The spectral gap from a supersymmetric partner

(a) On the line let W = 3x³ + x/4 − 3/2 and H₋ = −d²/dx² + W² − W′. Its gap Δ is the slowest relaxation rate of the diffusion dX = −2W(X)dt + √2·dB. Bound Δ.
(b) As in (a), with W = 3x³ + x − 3/2.
(c) As in (a), with W = 3x³ + 2x − 3/2.

Bounds are rounded outwards (lower ones down, upper ones up). Percentages come from the rounded numbers as printed.

(a) With Q = d/dx + W, H₋ = Q†Q annihilates the normalizable exp(−∫W). QQ† has the same spectrum without that zero, so Δ is the lowest level of H = QQ† = −d²/dx² + V, with V = W² + W′. Here V = 9x⁶ + 3x⁴/2 − 9x³ + 145x²/16 − 3x/4 + 5/2.

As H = H₋ + 2W′ and
  2W′ − 1/2 = 18x² ≥ 0
the Bakry–Émery bound is Δ ≥ 1/2 = 0.5.

For real w(x), integrating ‖ψ′ + wψ‖² by parts gives H = A†A + U, with A = d/dx + w and U = V + w′ − w². As A†A ≥ 0, Δ ≥ inf U, and a number lies under U if the difference can be written with no negative term.

With w = ax, U = 9x⁶ + 3x⁴/2 − 9x³ + (145/16 − a²)x² − 3x/4 + a + 5/2, and inf U is largest near a = 2.03. For w = 2x,
  w′ = 2 and w² = 4x²
  U = 9x⁶ + 3x⁴/2 − 9x³ + 81x²/16 − 3x/4 + 9/2
  U − 35/8 = 9x⁶ + 3x⁴/2 − 9x³ + 81x²/16 − 3x/4 + 1/8 = (9/8)(x − 1/3)² + 9x²(x − 1/2)²(x + 1/2)² + 6x²(x − 3/4)² ≥ 0
so Δ ≥ 35/8 = 4.375.

With w = bx + a, U = 9x⁶ + 3x⁴/2 − 9x³ + (145/16 − b²)x² − (2ab + 3/4)x − a² + b + 5/2, and inf U is largest near a = −0.384 and b = 2.83. For w = 8x/3 − 1/3,
  w′ = 8/3 and w² = 64x²/9 − 16x/9 + 1/9
  U = 9x⁶ + 3x⁴/2 − 9x³ + 281x²/144 + 37x/36 + 91/18
  U − 49/10 = (x + 1/6)²[(x − 2/3)²[9(x + 1/2)² + 8] + 5/108] + (55/108)(x − 7/30)² ≥ 0
so Δ ≥ 49/10 = 4.9.

No orthogonality is needed for an upper bound on the partner. Take ψ = φ = e^(−2(x − 1/6)²), so that ψ′/φ = 2/3 − 4x. Averaging over the normalized φ², x is Gaussian with mean 1/6 and variance 1/8, so ⟨x⟩ = 1/6, ⟨x²⟩ = 11/72, ⟨x³⟩ = 29/432, ⟨x⁴⟩ = 355/5184 and ⟨x⁶⟩ = 18773/373248. Then
  kinetic = ⟨16x² − 16x/3 + 4/9⟩ = 22/9 − 8/9 + 4/9 = 2
  potential = ⟨9x⁶ + 3x⁴/2 − 9x³ + 145x²/16 − 3x/4 + 5/2⟩ = 18773/41472 + 355/3456 − 29/48 + 1595/1152 − 1/8 + 5/2 = 153893/41472
and Δ ≤ 2 + 153893/41472 < 5.711.

So 4.900 ≤ Δ ≤ 5.711, a gap of 14% of Δ itself. Numerically (uncertified) Δ ≈ 5.6366. On the same scale the lower bounds 0.500, 4.375 and 4.900 miss it by 91%, 22% and 13%, and the upper by 1.3%.

(b) Here V = 9x⁶ + 6x⁴ − 9x³ + 10x² − 3x + 13/4.

As H = H₋ + 2W′ and
  2W′ − 2 = 18x² ≥ 0
the Bakry–Émery bound is Δ ≥ 2.

With w = ax, U = 9x⁶ + 6x⁴ − 9x³ + (10 − a²)x² − 3x + a + 13/4, and inf U is largest near a = 2.15. For w = 2x,
  w′ = 2 and w² = 4x²
  U = 9x⁶ + 6x⁴ − 9x³ + 6x² − 3x + 21/4
  U − 9/2 = 9x⁶ + 6x⁴ − 9x³ + 6x² − 3x + 3/4 = 3(x − 1/2)² + x²(x − 1/2)²[9(x + 1/2)² + 19/2] + x²(x + 1/4)² ≥ 0
so Δ ≥ 9/2 = 4.5.

With w = bx + a, U = 9x⁶ + 6x⁴ − 9x³ + (10 − b²)x² − (2ab + 3)x − a² + b + 13/4, and inf U is largest near a = −0.650 and b = 3.22. For w = 51x/16 − 5/8,
  w′ = 51/16 and w² = 2601x²/256 − 255x/64 + 25/64
  U = 9x⁶ + 6x⁴ − 9x³ − 41x²/256 + 63x/64 + 387/64
  U − 93/16 = (x − 7/12)²[9x²(x + 7/12)² + (97/8)(x + 247/1164)² + 283/2328] + (1/128)(x + 7/9)² + 415/165888 ≥ 0
so Δ ≥ 93/16 > 5.812.

Take ψ = φ = e^(−9(x − 1/6)²/4), so that ψ′/φ = 3/4 − 9x/2. Averaging over the normalized φ², x is Gaussian with mean 1/6 and variance 1/9, so ⟨x⟩ = 1/6, ⟨x²⟩ = 5/36, ⟨x³⟩ = 13/216, ⟨x⁴⟩ = 73/1296 and ⟨x⁶⟩ = 1741/46656. Then
  kinetic = ⟨81x²/4 − 27x/4 + 9/16⟩ = 45/16 − 9/8 + 9/16 = 9/4
  potential = ⟨9x⁶ + 6x⁴ − 9x³ + 10x² − 3x + 13/4⟩ = 1741/5184 + 73/216 − 13/24 + 25/18 − 1/2 + 13/4 = 22141/5184
and Δ ≤ 9/4 + 22141/5184 = 33805/5184 < 6.522.

So 5.812 ≤ Δ ≤ 6.522, a gap of 11% of Δ itself. Numerically (uncertified) Δ ≈ 6.4605. On the same scale the lower bounds 2.000, 4.500 and 5.812 miss it by 69%, 30% and 10%, and the upper by 0.95%.

(c) Here V = 9x⁶ + 12x⁴ − 9x³ + 13x² − 6x + 17/4.

As H = H₋ + 2W′ and
  2W′ − 4 = 18x² ≥ 0
the Bakry–Émery bound is Δ ≥ 4.

With w = ax, U = 9x⁶ + 12x⁴ − 9x³ + (13 − a²)x² − 6x + a + 17/4, and inf U is largest near a = 2.49. For w = 2x,
  w′ = 2 and w² = 4x²
  U = 9x⁶ + 12x⁴ − 9x³ + 9x² − 6x + 25/4
  U − 5 = 9x⁶ + 12x⁴ − 9x³ + 9x² − 6x + 5/4 = (36/5)(x − 5/12)² + (45/4)x²(x − 2/5)² + 9x⁶ + 3x⁴/4 ≥ 0
so Δ ≥ 5.

With w = bx + a, U = 9x⁶ + 12x⁴ − 9x³ + (13 − b²)x² − (2ab + 6)x − a² + b + 17/4, and inf U is largest near a = −0.912 and b = 3.90. For w = 15x/4 − 7/8,
  w′ = 15/4 and w² = 225x²/16 − 105x/16 + 49/64
  U = 9x⁶ + 12x⁴ − 9x³ − 17x²/16 + 9x/16 + 463/64
  U − 891/128 = (x − 1/2)²[9x²(x + 1/2)² + (33/2)(x + 5/22)² + 1/44] + (7/8)(x − 1/4)² ≥ 0
so Δ ≥ 891/128 > 6.96.

Take ψ = φ = e^(−5(x − 1/5)²/2), so that ψ′/φ = 1 − 5x. Averaging over the normalized φ², x is Gaussian with mean 1/5 and variance 1/10, so ⟨x⟩ = 1/5, ⟨x²⟩ = 7/50, ⟨x³⟩ = 17/250, ⟨x⁴⟩ = 139/2500 and ⟨x⁶⟩ = 4433/125000. Then
  kinetic = ⟨25x² − 10x + 1⟩ = 7/2 − 2 + 1 = 5/2
  potential = ⟨9x⁶ + 12x⁴ − 9x³ + 13x² − 6x + 17/4⟩ = 39897/125000 + 417/625 − 153/250 + 91/50 − 6/5 + 17/4 = 655547/125000
and Δ ≤ 5/2 + 655547/125000 < 7.75.

So 6.96 ≤ Δ ≤ 7.75, a gap of 10% of Δ itself. Numerically (uncertified) Δ ≈ 7.687. On the same scale the lower bounds 4.00, 5.00 and 6.96 miss it by 48%, 35% and 9.5%, and the upper by 0.82%.